The anatomy of a DQG certificate for germane (GeH₄) with Ge–H1 at 1.8 Å, (8e, 8o)

The model geometry is Td, with these bond lengths in Å: each Ge–H 1.53. From there Ge–H1 is set to 1.8 Å, the pieces moving rigidly. H is the Coulomb Hamiltonian of 8 electrons in the 8 natural orbitals of a ¹A′ CASSCF/cc-pVDZ solution, with 14 inner orbitals (10 a′, 4 a″) kept full. This finite model is defined by its integrals in double precision, and its lower bounds say nothing about the continuum.

Orbitals (Cs labels; main atomic weights):
1 (a′): σ(Ge–H); Ge 4s 53%, H2/H3/H4 1s 42%
2 (a′): σ(Ge–H2); Ge 4p 42%, H2 1s 38%
3 (a″): σ(Ge–H3, Ge–H4); H3/H4 1s 57%, Ge 4p 42%
4 (a′): σ(Ge–H1); H1 1s 52%, Ge 4p 39%
5 (a′): σ*(Ge–H1); H1 1s 37%, Ge 4s 29%, Ge 4p 17%
6 (a′): σ*(Ge–H); Ge 4p 38%, H2/H3/H4 1s 36%
7 (a′): σ*(Ge–H2); Ge 4p 55%, H2 1s 27%
8 (a″): σ*(Ge–H3, Ge–H4); Ge 4p 55%, H3/H4 1s 41%

The determinant Φ with occupations |22220000⟩ lies at −2077.6256 hartree. E is H's lowest singlet eigenvalue, in millihartree (mEh) from there, and −E will be called the correlation energy. Which spin and symmetry blocks of the D, Q and G conditions carry the lower bound, and which squares hold its slack?

Energy bounds are rounded outwards (lower ones down, upper ones up). The gaps and percentages that follow come from the printed numbers, except the channels' shares in Φ and Ψ, which are rounded to add up to 100%.

⟨H⟩ is linear in the one- and two-electron density matrices (the moments), so its minimum under conditions that every state obeys is a lower bound, here certified in interval arithmetic. The minimizing moments are called the optimum. With annihilators a, occupations n = a†a and their total N, ⟨B†B⟩ ≥ 0 for any linear combination B of monomials aa (D), a†a† (Q) or a†a (G). For aaa (T1) or a†aa (T2), the three-electron terms cancel in ⟨B†B + BB†⟩ ≥ 0. T2′ is ⟨B†B + CC†⟩ ≥ 0, where C is of type a†aa and B adds single annihilators to it. The moments are spin-invariant, and obey the sum rules ⟨X(N − 8)⟩ = ⟨XS_z⟩ = 0 for X = 1 or a†a. So the 8 electrons form 10 singlet and 18 triplet pairs, as do the 8 holes. The singlet operators are P(p,q) = (a_p↑a_q↓ + a_q↑a_p↓)/√2, P(p,p) = a_p↑a_p↓ and C(p,q) = (a†_p↑a_q↑ + a†_p↓a_q↓)/√2, and the triplets are represented by R(p,q) = a_p↑a_q↑ and M(p,q) = a†_p↑a_q↓. Each condition thus splits into a singlet and a triplet channel, which are matrices with a row for each operator.

Full CI (924 ¹A′ functions) gives a state Ψ with the leading weights |22220000⟩ 0.946, |22202000⟩ 0.015, |22201100⟩ 0.0038, |20220020⟩ 0.0032, |22020002⟩ 0.0032, |11220110⟩ 0.0019 and occupations 1.986, 1.974, 1.974, 1.957, 0.046, 0.025, 0.020, 0.020. Ψ proves E ≤ −64.5240 and is numerically exact, so a lower bound's gap to that is its own slack. DQG gives E ≥ −76.11 in 0.6 s, a gap of 11.586 mEh, or 18% of the correlation energy.

The multipliers found write H − L = Σ w B†B, with L the bound and w ≥ 0 in mEh, up to the sum rules and the spin average. So in Φ the squares add up to −L = 76.11 mEh. These are the largest, with the leading terms of each normalized B (all such details are uncertified).
block | terms of B that annihilate Φ | its other terms | w | ⟨B†B⟩ in Φ | product
G triplet A′ | 0.53 M(2,7) − 0.53 M(3,8) + 0.49 M(1,6) + … | −0.08 M(7,2) + 0.08 M(8,3) − 0.05 M(6,1) + 0.05 M(6,4) + 0.03 M(5,1) | 555 | 0.017 | 9.44
D singlet A′ | 0.59 P(5,5) + 0.45 P(7,7) + 0.45 P(8,8) + … | 0.10 P(4,4) + 0.08 P(1,1) + 0.06 P(2,2) + 0.06 P(3,3) + … | 294 | 0.024 | 7.06
G singlet A′ | 0.58 C(2,7) − 0.58 C(3,8) − 0.37 C(4,6) + … | −0.08 C(5,1) − 0.06 C(1,1) − 0.06 C(5,4) + 0.06 C(7,2) − 0.06 C(8,3) + … | 357 | 0.019 | 6.78
Q singlet A′ | 0.75 P†(1,1) + 0.42 P†(2,2) + 0.42 P†(3,3) + … | 0.08 P†(6,6) + 0.07 P†(7,7) + 0.07 P†(8,8) + 0.05 P†(5,5) | 308 | 0.019 | 5.85
That is 38% of the sum.

In Ψ they add up to the gap, and the bound would be exact if every B annihilated Ψ. These are the largest there.
block | terms of B that annihilate Φ | its other terms | w | ⟨B†B⟩ in Ψ | product
Q singlet A′ | 0.75 P†(1,1) + 0.42 P†(2,2) + 0.42 P†(3,3) + … | 0.08 P†(6,6) + 0.07 P†(7,7) + 0.07 P†(8,8) + 0.05 P†(5,5) | 308 | 0.0021 | 0.647
G singlet A′ | 0.45 C(1,2) − 0.36 C(5,7) + 0.32 C(6,7) + … | −0.25 C(2,2) + 0.25 C(3,3) + … | 675 | 0.00083 | 0.560
G singlet A″ | 0.45 C(1,3) + 0.36 C(5,8) − 0.32 C(6,8) + … | 0.03 C(6,3) + 0.03 C(7,3) − 0.03 C(8,2) + 0.02 C(8,4) − 0.01 C(5,3) | 675 | 0.00083 | 0.560
D singlet A′ | 0.59 P(5,5) + 0.45 P(7,7) + 0.45 P(8,8) + … | 0.10 P(4,4) + 0.08 P(1,1) + 0.06 P(2,2) + 0.06 P(3,3) + … | 294 | 0.0018 | 0.529
That is 20% of the sum.

Each channel's share of those two sums, over all its squares before rounding, and the bound without it:
channel | rows | in Φ | in Ψ | E ≥ without it | factor on the gap
D singlet | 36 | 21% | 12% | −78.27 | ×1.19
D triplet | 28 | < 1% | 7% | −76.30 | ×1.02
Q singlet | 36 | 18% | 19% | −79.75 | ×1.31
Q triplet | 28 | < 1% | 1% | −76.11 | ×1.00
G singlet | 64 | 28% | 44% | −99.8 | ×3.04
G triplet | 64 | 33% | 17% | −85.5 | ×1.81

Without the G singlet, the optimum violates G, for example on orbitals 1 [σ(Ge–H)], 2 [σ(Ge–H2)], 4 [σ(Ge–H1)], 5 [σ*(Ge–H1)], 6 [σ*(Ge–H)] and 7 [σ*(Ge–H2)]. Take B₁ = a†₇↓a₂↓, B₂ = a†₆↑a₄↑ and B₃ = a†₁↑a₅↑.
rounded mean of | Ψ | optimum
B₁†B₁ = n₂↓(1−n₇↓) = n₂↓ − n₂↓n₇↓ | 0.983 | 0.979
B₂†B₂ = n₄↑(1−n₆↑) = n₄↑ − n₄↑n₆↑ | 0.969 | 0.974
B₃†B₃ = (1−n₁↑)n₅↑ = n₅↑ − n₁↑n₅↑ | 0.002 | 0.014
B₁†B₂ = a†₂↓a₇↓a†₆↑a₄↑ = −a†₂↓a†₆↑a₇↓a₄↑ | 0.000 | 0.000
B₁†B₃ = a†₂↓a₇↓a†₁↑a₅↑ = a†₁↑a†₂↓a₇↓a₅↑ | 0.024 | 0.117
B₂†B₃ = a†₄↑a₆↑a†₁↑a₅↑ = a†₁↑a†₄↑a₆↑a₅↑ | −0.004 | −0.125
For B = B₁ − B₂ − 6B₃, the last column gives ⟨B†B⟩ = 0.979 + 0.974 + 36×0.014 − 2×0.000 − 12×0.117 − 12×0.125 = −0.447, against 1.688 in Ψ.

Without the G triplet, the optimum violates G, for example on orbitals 2 [σ(Ge–H2)], 3 [σ(Ge–H3, Ge–H4)], 7 [σ*(Ge–H2)] and 8 [σ*(Ge–H3, Ge–H4)]. Take B₁ = a†₇↑a₂↓, B₂ = a†₂↑a₇↓ and B₃ = a†₃↑a₈↓.
rounded mean of | Ψ | optimum
B₁†B₁ = n₂↓(1−n₇↑) = n₂↓ − n₂↓n₇↑ | 0.9832 | 0.9818
B₂†B₂ = (1−n₂↑)n₇↓ = n₇↓ − n₂↑n₇↓ | 0.0061 | 0.0114
B₃†B₃ = (1−n₃↑)n₈↓ = n₈↓ − n₃↑n₈↓ | 0.0061 | 0.0114
B₁†B₂ = a†₂↓a₇↑a†₂↑a₇↓ = −a†₂↑a†₂↓a₇↓a₇↑ | 0.0577 | 0.0948
B₁†B₃ = a†₂↓a₇↑a†₃↑a₈↓ = a†₂↓a†₃↑a₈↓a₇↑ | −0.0230 | −0.0655
B₂†B₃ = a†₇↓a₂↑a†₃↑a₈↓ = −a†₃↑a†₇↓a₈↓a₂↑ | −0.0029 | 0.0006
For B = B₁ − 6B₂ + 4B₃, the last column gives ⟨B†B⟩ = 0.9818 + 36×0.0114 + 16×0.0114 − 12×0.0948 − 8×0.0655 − 48×0.0006 = −0.1158, against 0.5632 in Ψ.

Without the Q singlet, the optimum violates Q, for example on orbitals 1 [σ(Ge–H)], 4 [σ(Ge–H1)], 5 [σ*(Ge–H1)] and 6 [σ*(Ge–H)]. Take B₁ = a†₄↑a†₆↓, B₂ = a†₁↑a†₁↓ and B₃ = a†₄↑a†₅↓.
rounded mean of | Ψ | optimum
B₁†B₁ = (1−n₄↑)(1−n₆↓) = 1 − n₄↑ − n₆↓ + n₄↑n₆↓ | 0.018006 | 0.014977
B₂†B₂ = (1−n₁↑)(1−n₁↓) = 1 − n₁↑ − n₁↓ + n₁↑n₁↓ | 0.002225 | 0.008447
B₃†B₃ = (1−n₄↑)(1−n₅↓) = 1 − n₄↑ − n₅↓ + n₄↑n₅↓ | 0.004110 | 0.002822
B₁†B₂ = a₆↓a₄↑a†₁↑a†₁↓ = a†₁↑a†₁↓a₆↓a₄↑ | −0.000013 | −0.001334
B₁†B₃ = −(1 − n₄↑)a†₅↓a₆↓ | −0.006288 | −0.005373
B₂†B₃ = a₁↓a₁↑a†₄↑a†₅↓ = a†₄↑a†₅↓a₁↓a₁↑ | −0.000040 | −0.002309
For B = 4B₁ + 3B₂ + 10B₃, the last column gives ⟨B†B⟩ = 16×0.014977 + 9×0.008447 + 100×0.002822 − 24×0.001334 − 80×0.005373 − 60×0.002309 = −0.002541, against 0.213369 in Ψ.

Without the D singlet, the optimum violates D, for example on orbitals 4 [σ(Ge–H1)] and 5 [σ*(Ge–H1)]. Take B₁ = a₄↓a₄↑ and B₂ = a₅↓a₅↑.
rounded mean of | Ψ | optimum
B₁†B₁ = n₄↑n₄↓ | 0.9765 | 0.9764
B₂†B₂ = n₅↑n₅↓ | 0.0168 | 0.0165
B₁†B₂ = a†₄↑a†₄↓a₅↓a₅↑ | −0.1210 | −0.1336
In the last column the cross term's size exceeds the Cauchy–Schwarz limit √(0.9764×0.0165) = 0.1269. For B = B₁ + 7B₂, ⟨B†B⟩ = 0.9764 + 49×0.0165 − 14×0.1336 = −0.0855, against 0.1057 in Ψ.

Dropping a single symmetry block of G gives these lower bounds, and factors on the gap.
symmetry | rows | singlet | triplet
A′ | 40 | −97.7 (×2.86) | −85.1 (×1.78)
A″ | 24 | −79.56 (×1.30) | −77.39 (×1.11)

Adding three-index channels to DQG, one at a time:
added | rows | E ≥ | gap closed | seconds
T1 doublet | 168 | −66.504 | 83% | 1.4
T1 quartet | 56 | −74.34 | 15% | 0.8
T2′ doublet | 520 | −64.6047 | 99.3% | 8.2
T2′ quartet | 224 | −66.99 | 79% | 1.5
all four | 968 | −64.6041 | 99.3% | 10